Casimir bounds for Cu₇ as a 7-site fragment of the triangular lattice

All 7 sites are Cu²⁺ (s = 1/2). H = Σ J Sᵢ·Sⱼ over 9 bonds (model values, cm⁻¹):
J = 100 on 1–2, 2–3, 2–5, 3–5
J = 60 on 1–4, 2–4, 4–5, 4–6, 5–7
Bound E₀, the lowest of its 128 energies, by splitting H into solvable pieces.

Bounds are rounded outwards (lower ones down, upper ones up). Gaps, the slack and its shares come from the printed numbers.

If H is a sum of pieces, E₀ is at least the sum of their lowest eigenvalues. S(A) sums the spins on the sites A, so S(A)² = Σ s(s+1) + 2Σ Sᵢ·Sⱼ. Two such spins of sizes a and b, coupled to c (written a ⊗ b → c), have S(A)·S(B) = [c(c+1) − a(a+1) − b(b+1)]/2.

Minimizing each bond, E₀ ≥ −4×100×(1/2)×(1/2 + 1) − 5×60×(1/2)×(1/2 + 1) = −525. That would need S₂·S(1,3,4,5) = −4×0.75 = −3, below its minimum −1.5.

A star is a site with some of its neighbours. A linear program shares the couplings among stars:
  60 S₅·S(2,3,4,7) ≥ −60×(1/2)×(2 + 1) = −90
  60 S₄·S(1,2,6) ≥ −60×(1/2)×(3/2 + 1) = −75
  100 S₂·S(1,3) ≥ −100×(1/2)×(1 + 1) = −100
  40 S₅·S(2,3) ≥ −40×(1/2)×(1 + 1) = −40
Pairs in several pieces get their full J: 60 + 40 = 100 on 2–5, 3–5. So E₀ ≥ −90 − 75 − 100 − 40 = −305. No weights do better: ⟨Sᵢ·Sⱼ⟩ = −0.75 on 1–2, 3–5, 4–6; −0.25 on 1–4, 2–3, 2–4, 2–5, 4–5, 5–7 obeys all such inequalities at this energy. But it makes S(1,2,4)² = 2.25 + 2×(−0.75 − 2×0.25) = −0.25, below its minimum 0.75.

Adding triangles:
  30 S(1,2,4)² ≥ 30×(1/2)×(3/2) = 22.5
  50 S(2,3,5)² ≥ 50×(1/2)×(3/2) = 37.5
  60 S₄·S(5,6) ≥ −60×(1/2)×(1 + 1) = −60
  40 S₁·S₂ ≥ −40×(1/2)×(1/2 + 1) = −30
  60 S₅·S₇ ≥ −60×(1/2)×(1/2 + 1) = −45
Pairs in several pieces get their full J: 60 + 40 = 100 on 1–2. Subtract the squares' s(s+1) terms, 240×0.75 = 180. So E₀ ≥ 22.5 + 37.5 − 60 − 30 − 45 − 180 = −255. Bicliques such as S(1,5)·S(2,4) gain nothing.

S(A)², S(B)² and S(A)·S(B) commute, so mixed pieces are solvable too, bonded or not:
  70 S₂·S(1,3,5) + 4 S(1,3,5)² is least at 1/2 ⊗ 3/2 → 1: 70×(−1.25) + 4×3.75 = −72.5
  60 S₄·S(1,2,6) + 10 S(1,2,6)² is least at 1/2 ⊗ 3/2 → 1: 60×(−1.25) + 10×3.75 = −37.5
  60 S₅·S(3,4,7) ≥ −60×(1/2)×(3/2 + 1) = −75
  −8 S₁·S(3,5) + S(3,5)² is least at 1/2 ⊗ 1 → 3/2: −8×0.5 + 2 = −2
  15 S(2,3,5)² ≥ 15×(1/2)×(3/2) = 11.25
  −20 S₆·S(1,2) + 5 S(1,2)² is least at 1/2 ⊗ 1 → 3/2: −20×0.5 + 5×2 = 0
Pairs in several pieces get their full J: 70 + 20 + 10 = 100 on 1–2; 8 − 8 = 0 on 1–3, 1–5; 20 − 20 = 0 on 1–6, 2–6; 70 + 30 = 100 on 2–3, 2–5; 60 + 30 + 8 + 2 = 100 on 3–5. Subtract the squares' s(s+1) terms, 99×0.75 = 74.25. So E₀ ≥ −72.5 − 37.5 − 75 − 2 + 11.25 − 74.25 = −250.

Any state's mean energy bounds E₀ from above. A collinear state with 2, 5, 6 down frustrates 1–4, 2–5 and gives −3×25 − 4×15 + 15 + 25 = −95. In a coupled state Sᵢ acts as gᵢS(A) (projection theorem), with g = 1 at first. Joining A to B adds the energy K times the product S(A)·S(B), where K = Σ J gᵢgⱼ over the bonds between them:
  Align S(3,7) to 1: g = 1/2.
  S₁ with S₂, 1/2 ⊗ 1/2 → 0: product (0 − 0.75 − 0.75)/2 = −0.75, K = 100, energy −75.
  S₄ with S₆, 1/2 ⊗ 1/2 → 0: product (0 − 0.75 − 0.75)/2 = −0.75, K = 60, energy −45.
  S(3,7) with S₅, 1 ⊗ 1/2 → 1/2: product (0.75 − 2 − 0.75)/2 = −1, K = 100×(1/2) + 60×(1/2) = 80, energy −80.
So E₀ ≤ −75 − 45 − 80 = −200, with S = 1/2 carried by S(3,5,7).

method | certified E₀ | relative gap to −215.40
9 bonds | ≥ −525.00 | 144%
+ 35 stars | ≥ −305.00 | 42%
+ 3 triangles | ≥ −255.00 | 18%
+ 2 bicliques | ≥ −255.00 | 18%
6 pieces as above | ≥ −250.00 | 16%
best mixed pieces found (<0.1 s) | ≥ −229.17 | 6.4%
SDP, ⟨O†O⟩ ≥ 0 for O linear in the spins (21 moments, <0.1 s) | ≥ −332.13 | 54%
SDP, O quadratic (126 moments, <0.1 s) | ≥ −216.41 | 0.47%
collinear | ≤ −95.00 | 56%
coupled | ≤ −200.00 | 7.1%
diagonalization (blocks ≤ 14, <0.1 s) | −215.41 to −215.40 | 0

Uncertified ⟨Sᵢ·Sⱼ⟩ in the ground state (coupled state in brackets): −0.662 (−0.750) on 1–2, −0.040 (0.000) on 1–4, −0.187 (0.000) on 2–3, 0.006 (0.000) on 2–4, −0.045 (0.000) on 2–5, −0.417 (−0.500) on 3–5, −0.204 (0.000) on 4–5, −0.691 (−0.750) on 4–6, −0.476 (−0.500) on 5–7. The last split's slack, −215.4 + 250 = 34.6, divides among its pieces by how far their means in that state (from unrounded correlations) exceed their minima:
piece | mean | minimum | share
70 S₂·S(1,3,5) + 4 S(1,3,5)² | −55.7 | −72.5 | 49%
60 S₅·S(3,4,7) | −65.9 | −75 | 26%
60 S₄·S(1,2,6) + 10 S(1,2,6)² | −33.8 | −37.5 | 11%
15 S(2,3,5)² | 14.3 | 11.25 | 9%
−8 S₁·S(3,5) + S(3,5)² | −0.5 | −2 | 4%
−20 S₆·S(1,2) + 5 S(1,2)² | 0.47 | 0 | 1%

Diagonalization finds S = 1/2 for the ground state. It puts other total spins, led by 3/2, above −171.27, so at least 44.13 cm⁻¹ higher.